Casimir bounds for Cr₉Ni as a ring of 10

Sites 1…9 are Cr³⁺ (s = 3/2); site 10 is Ni²⁺ (s = 1). H = Σ J Sᵢ·Sⱼ over 10 bonds (model values, cm⁻¹):
J = 14 on 1–10, 9–10
J = 12 on 1–2, 2–3, 3–4, 4–5, 5–6, 6–7, 7–8, 8–9
Bound E₀, the lowest of its 786,432 energies, by splitting H into solvable pieces.

Bounds are rounded outwards (lower ones down, upper ones up). Gaps, the slack and its shares come from the printed numbers.

If H is a sum of pieces, E₀ is at least the sum of their lowest eigenvalues. S(A) sums the spins on the sites A, so S(A)² = Σ s(s+1) + 2Σ Sᵢ·Sⱼ. Two such spins of sizes a and b, coupled to c (written a ⊗ b → c), have S(A)·S(B) = [c(c+1) − a(a+1) − b(b+1)]/2. Images are under (1 9)(2 8)(3 7)(4 6).

Minimizing each bond, E₀ ≥ −8×12×(3/2)×(3/2 + 1) − 2×14×1×(3/2 + 1) = −430. That would need S₂·S(1,3) = −2×3.75 = −7.5, below its minimum −6.

A star is a site with some of its neighbours. A linear program shares the couplings among stars:
  12 S₂·S(1,3) ≥ −12×(3/2)×(3 + 1) = −72; likewise S₈·S(7,9)
  12 S₄·S(3,5) ≥ −12×(3/2)×(3 + 1) = −72; likewise S₆·S(5,7)
  14 S₁₀·S(1,9) ≥ −14×1×(3 + 1) = −56
So E₀ ≥ −2×72 − 2×72 − 56 = −344.

Any state's mean energy bounds E₀ from above. A collinear state with 2, 4, 6, 8, 10 down satisfies every bond and gives −8×27 − 2×21 = −258. In a coupled state Sᵢ acts as gᵢS(A) (projection theorem), with g = 1 at first. Joining A to B adds the energy K times the product S(A)·S(B), where K = Σ J gᵢgⱼ over the bonds between them:
  Align S(7,9) to 3: g = 1/2.
  S(7,9) with S₈, 3 ⊗ 3/2 → 3/2: product (3.75 − 12 − 3.75)/2 = −6, K = 2×12×(1/2) = 12, energy −72; g scales by (12 − 6)/3.75 = 8/5 and −3/5.
  S₁ with S(7,8,9), 3/2 ⊗ 3/2 → 3: product (12 − 3.75 − 3.75)/2 = 2.25, K = 0, energy 0; g scales by 1/2 and 1/2.
  S(1,7,8,9) with S₁₀, 3 ⊗ 1 → 2: product (6 − 12 − 2)/2 = −4, K = 14×(1/2) + 14×(2/5) = 12.6, energy −50.4; g scales by (12 − 4)/6 = 4/3 and −1/3.
  S(1,7,8,9,10) with S₃, 2 ⊗ 3/2 → 7/2: product (15.75 − 6 − 3.75)/2 = 3, K = 0, energy 0; g scales by (6 + 3)/15.75 = 4/7 and 3/7.
  S(1,3,7,8,9,10) with S₂, 7/2 ⊗ 3/2 → 2: product (6 − 15.75 − 3.75)/2 = −6.75, K = 12×(8/21) + 12×(3/7) = 68/7, energy −459/7; g scales by (15.75 − 6.75)/6 = 3/2 and −1/2.
  S(1,2,3,7,8,9,10) with S₅, 2 ⊗ 3/2 → 7/2: product (15.75 − 6 − 3.75)/2 = 3, K = 0, energy 0; g scales by (6 + 3)/15.75 = 4/7 and 3/7.
  S(1,2,3,5,7,8,9,10) with S₄, 7/2 ⊗ 3/2 → 2: product (6 − 15.75 − 3.75)/2 = −6.75, K = 12×(18/49) + 12×(3/7) = 468/49, energy −3159/49; g scales by (15.75 − 6.75)/6 = 3/2 and −1/2.
  S(1…5,7,8,9,10) with S₆, 2 ⊗ 3/2 → 1/2: product (0.75 − 6 − 3.75)/2 = −4.5, K = 12×(9/14) + 12×(96/245) = 3042/245, energy −13689/245.
So E₀ ≤ −72 − 50.4 − 459/7 − 3159/49 − 13689/245 = −10791/35, with S = 1/2.

method | certified E₀ | relative gap to −327.97
10 bonds | ≥ −430.00 | 31%
+ 10 stars | ≥ −344.00 | 4.9%
+ mixtures of S(A)², S(B)², S(A)·S(B) (2 s) | ≥ −344.00 | 4.9%
SDP, ⟨O†O⟩ ≥ 0 for O linear in the spins (25 moments, <0.1 s) | ≥ −436.69 | 33%
SDP, O quadratic (560 moments, 1 s) | ≥ −330.56 | 0.79%
collinear | ≤ −258.00 | 21%
coupled | ≤ −308.31 | 6.0%
matrix-product state (80 multiplets kept, S = 1/2, 2 s) | ≤ −327.97 | 0

Uncertified ⟨Sᵢ·Sⱼ⟩, averaged over images, in the matrix-product state (coupled state in brackets): −2.94 (−2.79) on 1–2, −1.91 (−1.80) on 1–10, −2.80 (−2.95) on 2–3, −2.86 (−2.12) on 3–4, −2.84 (−2.89) on 4–5. The last split's slack, −327.97 + 344 = 16.03, divides among its pieces by how far their means in that state (from unrounded correlations) exceed their minima:
piece | mean | minimum | share with images
12 S₄·S(3,5) | −68.33 | −72 | 46%
12 S₂·S(1,3) | −68.96 | −72 | 38%
14 S₁₀·S(1,9) | −53.4 | −56 | 16%